Weighted clusters for the spin-1/2 Heisenberg model on an eight-coordinated hexagonal net, J = (1, 1)

Spins 1/2 sit on an infinite eight-coordinated hexagonal net. Its 3D cell has three sites (A1 to A3), and A2(0,0,−1) is A2 shifted by (0,0,−1) cells. Each cell's twelve bonds form two symmetry classes:
class 1, J₁ = 1: A1–A2(0,0,−1), A1–A2(−1,0,−1), A1–A3(0,0,1), A1–A3(−1,−1,1), A2–A3, A2–A3(0,−1,0) (making separate nets)
class 2, J₂ = 1: A1–A2, A1–A2(−1,0,0), A1–A3, A1–A3(−1,−1,0), A2–A3(0,0,1), A2–A3(0,−1,1) (making a connected net)
H = Σ J Sᵢ·Sⱼ counts each bond once, with ħ = 1. Bound the ground-state energy per site, e.

Bounds are rounded outwards (lower ones down, upper ones up), and a tiny safety margin can shift even round values. Unless stated otherwise, gaps and percentages come from the printed numbers.

Let c₁, c₂ be the means of ⟨S·S⟩ over each class. Then e = 2c₁ + 2c₂. Adding angular momenta shows 4c₁ ≥ −3/2 on a four-arm star (A1, A2(0,0,−1), A3(0,0,1), A2(−1,0,−1), A3(−1,−1,1)) and c₁ + 2c₂ ≥ −3/4 on a triangle (A1, A2, A3). Multiplying by 0.25 and 1 and summing gives e ≥ −1.1250.

Any state bounds e from above. These repeat a unit along the given cell vectors, perhaps with commuting or disjoint gates on top, so that interval arithmetic can evaluate them on the infinite lattice.
optimized unit | repeated by | e ≤
three unentangled spins | (1,0,0) (0,1,0) (0,0,1) | −0.5 + 10⁻⁶
three spins with 12 commuting gates exp(−iθSᶻSᶻ), one a bond, in local axes | (1,0,0) (0,1,0) (0,0,1) | −0.6300
one 15-site cluster | (1,1,−2) (1,0,1) (0,1,2) | −0.5857
one 12-site cluster joined by three 4-site gates | (1,2,0) (1,0,1) (1,0,−1) | −0.6276

For Anderson's cluster bound, spread one cell's total couplings, 6 for c₁ and 6 for c₂, over the matching terms in a cluster, to make an operator W. Averaged over its symmetry copies, ⟨W⟩ = 3e in the ground state, so e ≥ λ/3 for its lowest eigenvalue λ. The weights can be tuned, and other terms added with weights that cancel over equivalent places, since neither changes that average. These are six of 49 clusters tried with tuned weights, each the best trade-off of bound and simplicity in its size range, except II, picked as a weaker contrast:
I, a triangle with two of its 16 neighbours: A1, A2, A3, A2(0,0,−1), A3(0,0,1)
II, A1 with four of its eight neighbours and two further sites: A1, A2, A3, A2(−1,0,0), A3(−1,−1,0), A1(0,0,1), A1(0,0,−1)
III, a class-2 bond with six of its twelve neighbours: A1, A2, A3, A3(0,0,1), A1(0,0,1), A2(0,0,−1), A3(0,−1,0), A3(−1,−1,1)
IV, A1 with its eight neighbours and two further sites: A1, A2, A3, A2(−1,0,0), A3(−1,−1,0), A1(0,0,1), A1(0,0,−1), A2(0,0,−1), A3(0,0,1), A2(−1,0,−1), A3(−1,−1,1)
V, A1 with its eight neighbours and four further sites: A1, A2, A3, A2(−1,0,0), A3(−1,−1,0), A2(0,0,−1), A3(0,0,1), A2(−1,0,−1), A3(−1,−1,1), A2(0,1,0), A3(−1,0,0), A3(0,−1,0), A2(−1,−1,0)
VI, A1 with its eight neighbours and six further sites: A1, A2, A3, A2(−1,0,0), A3(−1,−1,0), A1(0,0,1), A1(0,0,−1), A2(0,0,−1), A3(0,0,1), A2(−1,0,−1), A3(−1,−1,1), A1(1,0,0), A1(−1,0,0), A1(1,1,0), A1(−1,−1,0)

The table has certified lower bounds on e, with the number of free weights in brackets. The gap is from a row's best bound to the best trial state's energy, relative to that energy's magnitude, 0.6300.
cluster | sites | bonds by class | equal weights | tuned weights | added pair terms | added four-site terms | gap | seconds
I | 5 | 3+4 | −1.2360 | −1.0764 (2) | none free | none free | 71% | <0.1
II | 7 | 6+4 | −1.2643 | −1.0820 (1) | none free | none free | 72% | <0.1
III | 8 | 6+7 | −1.2776 | −0.9622 (5) | −0.9594 (6) | −0.9551 (13) | 52% | 0.2
IV | 11 | 10+12 | −0.9671 | −0.8470 (4) | −0.8363 (7) | −0.8257 (33) | 31% | 2
V | 13 | 10+12 | −1.2086 | −0.8473 (4) | −0.8410 (9) | not run | 33% | 2
VI | 15 | 14+16 | −1.0657 | −0.8463 (6) | −0.8307 (14) | not run | 32% | 12
On IV, tuned weights close 36% of the gap from −0.9671, added pair terms 3.2% and added four-site terms 3.1%. The 11 sites of IV beat the 13 of V by 0.0153.

Number the sites of IV from 1 to 11. Each row's terms share its weight evenly.
for | terms | equal weight | mean in a ground state of that W | tuned weight
c₁ | 1–8, 1–9, 1–10, 1–11 | 2.4 | −0.342 | 5.88
c₁ | 2–3, 4–5 | 1.2 | −0.657 | 0.08
c₁ | 2–6, 3–7, 4–6, 5–7 | 2.4 | −0.093 | 0.04
c₂ | 1–2, 1–3, 1–4, 1–5 | 2 | −0.014 | 3.85
c₂ | 2–9, 3–8, 4–11, 5–10 | 2 | −0.097 | 2.13
c₂ | 6–9, 6–11, 7–8, 7–10 | 2 | −0.422 | 0.02
Equal weights let c₁ be −0.657 on 2–3 but −0.093 on the equivalent 2–6. Tuning gives these two terms the weights 0.040 and 0.010, and both means become −0.315 in a mixture of the tuned W's lowest states. For total Sᶻ = 1/2, 3/2, 5/2, 7/2, 9/2, W's lowest levels are −2.5420, −2.5420, −2.5420, −2.5256, −2.5067, and no other sector goes below the least of them. With these rounded weights, interval Cholesky factorization proves W ≥ −2.5420, so e ≥ −0.8474. The table's −0.8470 comes from a separate certificate, with the weights tuned to seven decimals.

That optimum still tells apart operators that the lattice makes equivalent. Added terms equalize the sets (a), (b) and (c) in turn.
set | added terms | mean just before its turn | weight
(a) | S·S on 2–4, 3–5 | 0.128 | −0.1
(a) | S·S on 8–10, 9–11 | 0.198 | 0.1
(b) | S·S on 1–6, 1–7 | 0.167 | −1.2
(b) | S·S on 2–8, 3–9, 4–10, 5–11 | 0.195 | 1.2
(c) | S·S on 2–7, 3–6, 4–7, 5–6 | 0.069 | −0.86
(c) | S·S on 8–9, 10–11 | 0.111 | 0.86
The six earlier weights are now 5.56, 0.36, 0.08, 4.63, 1.38, −0.01. With this rounding, W ≥ −2.5091, so e ≥ −0.8364, a gain of 0.011. With unrounded weights, the three steps bring 22%, 13% and 65% of the gain. The table's −0.8363 comes from a separate certificate, with the weights tuned to seven decimals.

The best lower bound is the table's entry for IV with added four-site terms, whose certificate isn't printed. So −0.8257 ≤ e ≤ −0.6300, which is 0.1300 to 0.3257 below the unentangled state's −0.5.
uncertified mean | optimum of cluster IV | best trial state | difference × coefficient in e
c₁ | −0.3202 | −0.1593 | 0.3218
c₂ | −0.0926 | −0.1558 | −0.1264
The last column adds up to 0.1954, which differs from cluster IV's gap of 0.1957 owing to rounding.

Retuning cluster IV, without added terms, at other values of J₂ gives these bounds, beside its uncertified means:
J₂ | e ≥ | c₁ | c₂
0.25 | −0.7555 | −0.37 | −0.02
0.5 | −0.7723 | −0.36 | −0.05
0.75 | −0.8019 | −0.35 | −0.07
1.25 | −0.9119 | −0.27 | −0.15
1.5 | −1.0001 | −0.20 | −0.20
2 | −1.2325 | −0.09 | −0.26
Used as a trial state at another J₂, the original ground state has energy e + (2c₂)(J₂ − 1), which can't be below that row's bound. Since e ≤ −0.6300, J₂ = 2 gives c₂ ≥ (−1.2325 + 0.6300)/2 ≥ −0.302 and J₂ = 0.25 gives c₂ ≤ (−0.7555 + 0.6300)/(−1.5) ≤ 0.084.